The saturation field of the Kondo lattice model on the breathing kagome lattice

Spin-½ electrons move on an infinite two-dimensional lattice with sites A, B and C in each cell. Each site i also has a localized spin ½, labelled i′. Each cell's bonds, with the far end's cell offset in brackets, are of two types:
  α (up triangles): A–B, A–C, B–C, with t = 1
  β (down triangles): B–A(1,0), C–A(0,1), B–C(1,−1), with t = 0.8
Each site has four bonds.

  H = −Σ_bonds t T_ij + Σ_sites J_K S_i·S_i′,

with T_ij = Σ_σ (c†_iσ c_jσ + h.c.), n_i = n_i↑ + n_i↓ and S_i the spin at i. Here J_K = 1. There is n = 1 electron per site. A field adds −ω times the total Sᶻ. What is the least ω = ω_c at which the state with all spins up is a ground state?

Bounds are rounded outwards (lower ones down, upper ones up), and Lanczos's values of Δ up. Percentages come from the printed bounds.

A lower bound on ω_c. The polarized state cannot hop, and is an eigenstate of H with energy 0.25 per site. If one flipped spin changes H by Δ, a dilute gas of them wins for ω < −Δ. Apply S⁻_A − S⁻_B, summed over the cells R with phase exp(ik·R) at k = (0, π). Lanczos's recursion from this state has the diagonal elements −0.5, −0.5, −0.5, −0.5, −0.5 and squared couplings 10.09, ≈7.8427, ≈7.4586, ≈7.2392. Numbers marked ≈ are rounded from exact fractions, which the later steps use. Two vectors give Δ = −0.5 − √(0 + 10.09) ≤ −3.6764, and further ones −4.7347, −5.1866 and −5.4125.
A larger basis has every configuration, up to translation, that H reaches in a few steps from a flip within one site. With 138 of them, the lowest Δ is about −5.529 at k = (0, 0), −5.577 at (0, π/2), −5.597 at (0, π), −5.584 at (π/3, −π/3), −5.603 at (2π/3, −2π/3), −5.589 at (2π/3, 2π/3) and −5.598 at (π, π/2). At k = (2π/3, −2π/3) the proved bounds are:
steps | configurations | ω_c is at least
1 | 18 | 4.0558
2 | 42 | 4.8862
3 | 84 | 5.4481
4 | 138 | 5.6025
6 | 288 | 5.7585
9 | 606 | 5.8331
11 | 888 | 5.8540
The flip can also fall apart. A hole at k = (0, 0) changes H by at most −2.0500, and a distant down electron at k = (0, 0) by at most −3.8500, so ω_c ≥ 5.9, which is better.

An upper bound. Spread the terms of one cell of H − ωSᶻ − μ Σ n_i over equivalent places in a cluster operator h, or in several (I, II, …). The whole is then a positive sum of symmetric copies of these, so if all spins up is lowest in each, it is an exact ground state. The table has the least ω for which this was proved, with each type of term's total shared equally and with the shares optimized. In equal sharing, each of several clusters counts once for every symmetric copy that it has per cell. All sites are equivalent. Sites are named by position, so B10 is site B of cell (1,0).
row | sites | bonds | equal weights | optimized | excess over 5.9 | seconds
(a) | A00 B00; B01 C10 | 1α; 1β | 8.516 | 7.718 | 31% | 0.1
(b) | A01 B01 C10 | 1α 1β | 8.197 | 7.712 | 31% | <0.1
(c) | A00 B00 C00 A01 | 3α 1β | 8.045 | 6.711 | 14% | 0.5

Row (a), with sites numbered from 1 as listed, has bonds α 12 in I and β 12 in II. At ω = 7.72 and μ = 0, take
  h on I = −3 T_12 + 1.49(S_1·S_1′ + S_2·S_2′)/2 − 12.775(Sᶻ_1 + Sᶻ_2)/2 − 11.503(Sᶻ_1′ + Sᶻ_2′)/2.
  h on II = −2.4 T_12 + 1.51(S_1·S_1′ + S_2·S_2′)/2 − 10.385(Sᶻ_1 + Sᶻ_2)/2 − 11.657(Sᶻ_1′ + Sᶻ_2′)/2.
All spins up has −11.7665 and −10.6435. With Sᶻ lower by ½, 1, 3/2, … the lowest levels exceed that by about 0.008, 0.002, 5.44, 5.73, 11.05, 11.51, 17.90, 24.28 on I; 0.008, 0.002, 4.73, 5.79, 10.70, 11.65, 16.86, 22.04 on II. So ω_c ≤ 7.72. The table's 7.718 has a separate certificate, not shown, with less rounded coefficients.

Row (c) has bonds α 12 13 23, β 34. At ω = 6.72 and μ = −0.495, take
  h = −T_12 − 2(T_13 + T_23)/2 − 2.4 T_34 + 1.519(S_1·S_1′ + S_2·S_2′)/2 + 0.73 S_3·S_3′ + 0.751 S_4·S_4′ + 0.993(n_1 + n_2)/2 + 0.496 n_3 − 0.004 n_4 − 6.789(Sᶻ_1 + Sᶻ_2)/2 − 8.18 Sᶻ_3 − 5.191 Sᶻ_4 − 10.226(Sᶻ_1′ + Sᶻ_2′)/2 − 4.883 Sᶻ_3′ − 5.051 Sᶻ_4′.
All spins up has −17.925. The levels exceed that by about 0.004, 0.007, 0.01, 1.52, 3.60, 6.29, 8.36, 11.09, 13.60, 16.28, 18.86, 21.61, 24.21, 27.60, 33.68, 40.32. So ω_c ≤ 6.72. The table's 6.711 has a separate certificate.

Row (c) is best, and equal weights reach only 8.045. Result: 5.9 ≤ ω_c ≤ 6.711. So no larger complex can lie more than 0.811 per flip below the best of the trial states. The upper bound comes from the separate certificate for row (c).